Is there a bond in the 3dδ state of OH⁸⁺?

An electron in ℝ³ has H = −½Δ − 8/r_A − 1/r_B in atomic units, with A and B fixed R apart. In ξ = (r_A+r_B)/R and η = (r_B−r_A)/R, the level that becomes 3d in the united atom, 3dδ, has axial angular momentum m = 2, no node in ξ and no node in η. With its energy E(R), does W = E + 8/R have a well, or dip under its limit at infinite R?

Bounds are rounded outwards (lower ones down, upper ones up), with R²E rounded down and distances after "good to" up. The percentage and the limit on t come from the printed numbers, and are rounded down.

At large R, 3dδ becomes A's n = 3 parabolic state with n₁ = 0, n₂ = 0, at −32/9. There W ≈ −32/9 + 7/R + 9/(16R³) (uncertified), which repels at long range through the charges 1 and 7 of the fragments.

With E = −2p²/R², 2r_Ar_B(H−E) is the sum of X = −∂(ξ²−1)∂ + 4/(ξ²−1) + p²(ξ²−1) − 9Rξ on ξ > 1 and Y = −∂(1−η²)∂ + 4/(1−η²) + p²(1−η²) − 7Rη on |η| < 1. X's lowest eigenvalue α and Y's lowest β grow with p and cancel at the level, so 3dδ lies above a trial energy exactly when α + β > 0 there. On Laguerre and Legendre series, X and Y are diagonal plus a sum of squares. Dropping the squares beyond a cut gives exact floors under α and β, and zeroing the coefficients beyond it gives ceilings. At R = 21.2, cuts at N Laguerre and L Legendre terms give:
N | L | W ≥ | W ≤ | above −32/9?
2 | 10 | −6.636 | −2.842 | undecided
2 | 12 | −4.829 | −3.075 | undecided
2 | 14 | −3.625 | −3.181 | undecided
2 | 16 | −3.283 | −3.216 | yes
2 | 18 | −3.233 | −3.223 | yes
2 | 20 | −3.227 | −3.225 | yes

By the virial theorem the product RE falls as R grows, with slope −⟨−½Δ⟩. So a floor under E at R keeps W ≥ −32/9 inwards as far as (RE + 8)/(−32/9). From R = 25:
E(25) ≥ −3.6, so RW ≥ 25×(−3.6) + 8 = −82, good to 23.1.
E(23.1) ≥ −3.6, so RW ≥ 23.1×(−3.6) + 8 = −75.16, good to 21.2.
E(21.2) ≥ −3.61, so RW ≥ 21.2×(−3.61) + 8 = −68.532, good to 19.3.
E(19.3) ≥ −3.61, so RW ≥ 19.3×(−3.61) + 8 = −61.673, good to 17.4.
E(17.4) ≥ −3.62, so RW ≥ 17.4×(−3.62) + 8 = −54.988, good to 15.5.
E(15.5) ≥ −3.62, so RW ≥ 15.5×(−3.62) + 8 = −48.11, good to 13.6.
E(13.6) ≥ −3.63, so RW ≥ 13.6×(−3.63) + 8 = −41.368, good to 11.7.
E(11.7) ≥ −3.65, so RW ≥ 11.7×(−3.65) + 8 = −34.705, good to 9.8.
E(9.8) ≥ −3.66, so RW ≥ 9.8×(−3.66) + 8 = −27.868, good to 7.9.
E(7.9) ≥ −3.69, so RW ≥ 7.9×(−3.69) + 8 = −21.151, good to 6.
E(6) ≥ −3.72, so RW ≥ 6×(−3.72) + 8 = −14.32, good to 4.1.
E(4.1) ≥ −3.8, so RW ≥ 4.1×(−3.8) + 8 = −7.58, good to 2.2.
E(2.2) ≥ −3.97, so RW ≥ 2.2×(−3.97) + 8 = −0.734, good to 0.3.
E(0.3) ≥ −4.47, so RW ≥ 0.3×(−4.47) + 8 = 6.659, which isn't negative.
These 14 steps (0.1 s) prove W ≥ −32/9 for all R ≤ 25. They exclude neither a well above −32/9 nor one beyond 25. The 7/R alone would allow steps of 7/(32/9) ≈ 1.97; the first is 1.9, and the shortest but the last 1.9.

As the lowest level of its symmetry, 3dδ also has a concave R²E, since in lengths scaled by R it is the minimum of expectation values that are linear in R. So its chords are floors, and 5 of them (with coefficients shown rounded) do the same work:
0 to 2: R²E from 0 to −16, so W ≥ 0 ≥ 0.0000
2 to 5: R²E from −16 to −93.79, so W ≥ 35.86/R² − 17.93/R ≥ −2.2413
5 to 10: R²E from −93.79 to −365.51, so W ≥ 177.93/R² − 46.344/R ≥ −3.0178
10 to 15: R²E from −365.51 to −814.97, so W ≥ 533.41/R² − 81.892/R ≥ −3.1432
15 to 25: R²E from −814.97 to −2247.21, so W ≥ 1333.39/R² − 135.224/R ≥ −3.4284

At R = 21.2, E ≤ −3.6026 lies at least 0.047 under −32/9, which is at least 12.4% of the repulsion 8/21.2. Multiplying both charges by t and dividing R by t multiplies E by t² and the repulsion by t³, so 3dδ would dip under its limit for t < 0.124.